Bottom of the lowest band, from local energies, in a hexagonal lattice with space group P6̄c2

A particle in the infinite continuum has H = −∇² + V, where

V = 0.3 C₁ − 0.3 C₂
C₁ = sin x − sin y − sin(x − y)
C₂ = [sin(2x − y) − sin(x − 2y) − sin(x + y)] sin z

The coordinates are the phases bᵢ·r of the cell's reciprocal basis, so ∇² = ∂x² + ∂x∂y + ∂y² + 0.5∂z², with energies in units of ħ²b₁²/2m. Reciprocal vectors G = (h, j, l) have integer entries, and |G|² = h² + hj + j² + 0.5l². Bound the least energy E₀, which is measured from V's mean.

Bounds and percentage ranges are rounded outwards (lower limits down, upper ones up). Percentages come from the printed numbers.

Term by term V ≥ −(0.3×3 + 0.3×3) = −1.8, and subdividing the cell proves V ≥ v = −0.874. To improve on E₀ ≥ −0.874, write H = (∇ + ∇S)†·(∇ + ∇S) + ε, with S real and periodic. Here ε = V + ∇²S − |∇S|² is the local energy of exp(−S). The first term is nonnegative and annihilates exp(−S), so min ε ≤ E₀ ≤ max ε (Barta).

Build S from C₁ and C₂. Each symmetrized wave C below has −∇²C = tC, so its coefficient in ∇Cᵢ·∇Cⱼ is that in CᵢCⱼ times (tᵢ + tⱼ − t)/2.

wave | t | size at most
C₁ | 1 | 3
C₂ | 3.5 | 3
C₃ = cos x + cos y + cos(x − y) | 1 | 3
C₄ = cos 2z | 2 | 1
C₅ = cos(2x − y) + cos(x − 2y) + cos(x + y) | 3 | 3
C₆ = cos 2x + cos 2y + cos(2x − 2y) | 4 | 3
C₇ = [cos(2x − y) + cos(x − 2y) + cos(x + y)] cos 2z | 5 | 3
C₈ = [cos(3x − 2y) − cos(3x − y) − cos(2x − 3y) + cos(2x + y) + cos(x − 3y) − cos(x + 2y)] sin z | 7.5 | 6
C₉ = cos 3x + cos 3y + cos(3x − 3y) | 9 | 3
C₁₀ = [cos 3x + cos 3y + cos(3x − 3y)] cos 2z | 11 | 3
C₁₁ = cos(4x − 2y) + cos(2x − 4y) + cos(2x + 2y) | 12 | 3
C₁₂ = [cos(4x − 2y) + cos(2x − 4y) + cos(2x + 2y)] cos 2z | 14 | 3

C₁² = 3/2 − C₃ + C₅ − (1/2) C₆, so |∇C₁|² = 3/2 − (1/2) C₃ − (1/2) C₅ + (1/2) C₆
C₁C₂ = (1/2) C₈, so ∇C₁·∇C₂ = −(3/4) C₈
C₂² = 3/4 − (3/4) C₄ − (1/2) C₅ + (1/2) C₇ + (1/2) C₉ − (1/2) C₁₀ − (1/4) C₁₁ + (1/4) C₁₂, so |∇C₂|² = 21/8 − (15/8) C₄ − C₅ + (1/2) C₇ − (1/2) C₉ + C₁₀ + (5/8) C₁₁ − (7/8) C₁₂

For S = s₁C₁ + s₂C₂, ε has mean −1.5 s₁² − 2.625 s₂², and its terms include C₁ times 0.3 − s₁ and C₂ times −0.3 − 3.5 s₂.

The coefficients 0.3 and −3/35 would make ∇²S cancel V. Tuned for a term-by-term estimate, S = 0.19 C₁ − 0.085 C₂ gives
ε = −0.073115625 + 0.11 C₁ − 0.0025 C₂ + 0.01805 C₃ + 0.013546875 C₄ + 0.025275 C₅ − 0.01805 C₆ − 0.0036125 C₇ − 0.024225 C₈ + 0.0036125 C₉ − 0.007225 C₁₀ − 0.004515625 C₁₁ + 0.006321875 C₁₂.
The waves add up to at most 0.7564 in size, so E₀ ≥ −0.830.

Tuned for the true minimum, S = 0.2 C₁ − 0.069 C₂ gives
ε = −0.072497625 + 0.1 C₁ − 0.0585 C₂ + 0.02 C₃ + 0.008926875 C₄ + 0.024761 C₅ − 0.02 C₆ − 0.0023805 C₇ − 0.0207 C₈ + 0.0023805 C₉ − 0.004761 C₁₀ − 0.002975625 C₁₁ + 0.004165875 C₁₂.
At (π, π/2, π/2), ε ≈ −0.254, and subdivision proves −0.283 ≤ ε ≤ 0.26 everywhere.

Since min ε is concave in S, it can be maximized numerically, and then proved by subdivision. The listed waves join S in order of their terms' sizes in the last ε above. The shortfall is measured from the upper end of −0.1488 ≤ E₀ ≤ −0.1487, which Ritz's method and a Schur complement give in 569 fully symmetric functions (the ground state is positive, so it has that symmetry).

waves in S | rounded coefficients of C₁, C₂ | E₀ ≥ | relative shortfall | time
C₁ and C₂ | 0.20, −0.069 | −0.282 | 90% | 0.2 s
+ C₅, C₈ | 0.22, −0.074 | −0.270 | 82% | 0.7 s
+ C₃, C₆, C₁₀ | 0.26, −0.079 | −0.210 | 41% | 1.8 s
+ C₄, C₇, C₉, C₁₁, C₁₂ | 0.27, −0.081 | −0.174 | 17% | 0.6 s
+ 12 more from the previous row's ε | 0.28, −0.083 | −0.161 | 8.3% | 0.9 s

Add one wave to C₁ and C₂ and optimize again, for six of the ten others. C₃ with a rounded coefficient of 0.042 gives E₀ ≥ −0.249 (removing 25% of the shortfall), C₅ with 0.0082 gives −0.272 (7.5%), C₆ with −0.0051 gives −0.261 (16%) and C₁₀ with −0.00084 gives −0.275 (5.3%). C₈ and C₁₂ each remove little or nothing.

Second-order perturbation theory gives −0.3²×(3/2)/1 − 0.3²×(3/4)/3.5 ≈ −0.1543, which is provably too low, by 3.6% to 3.8% of |E₀|.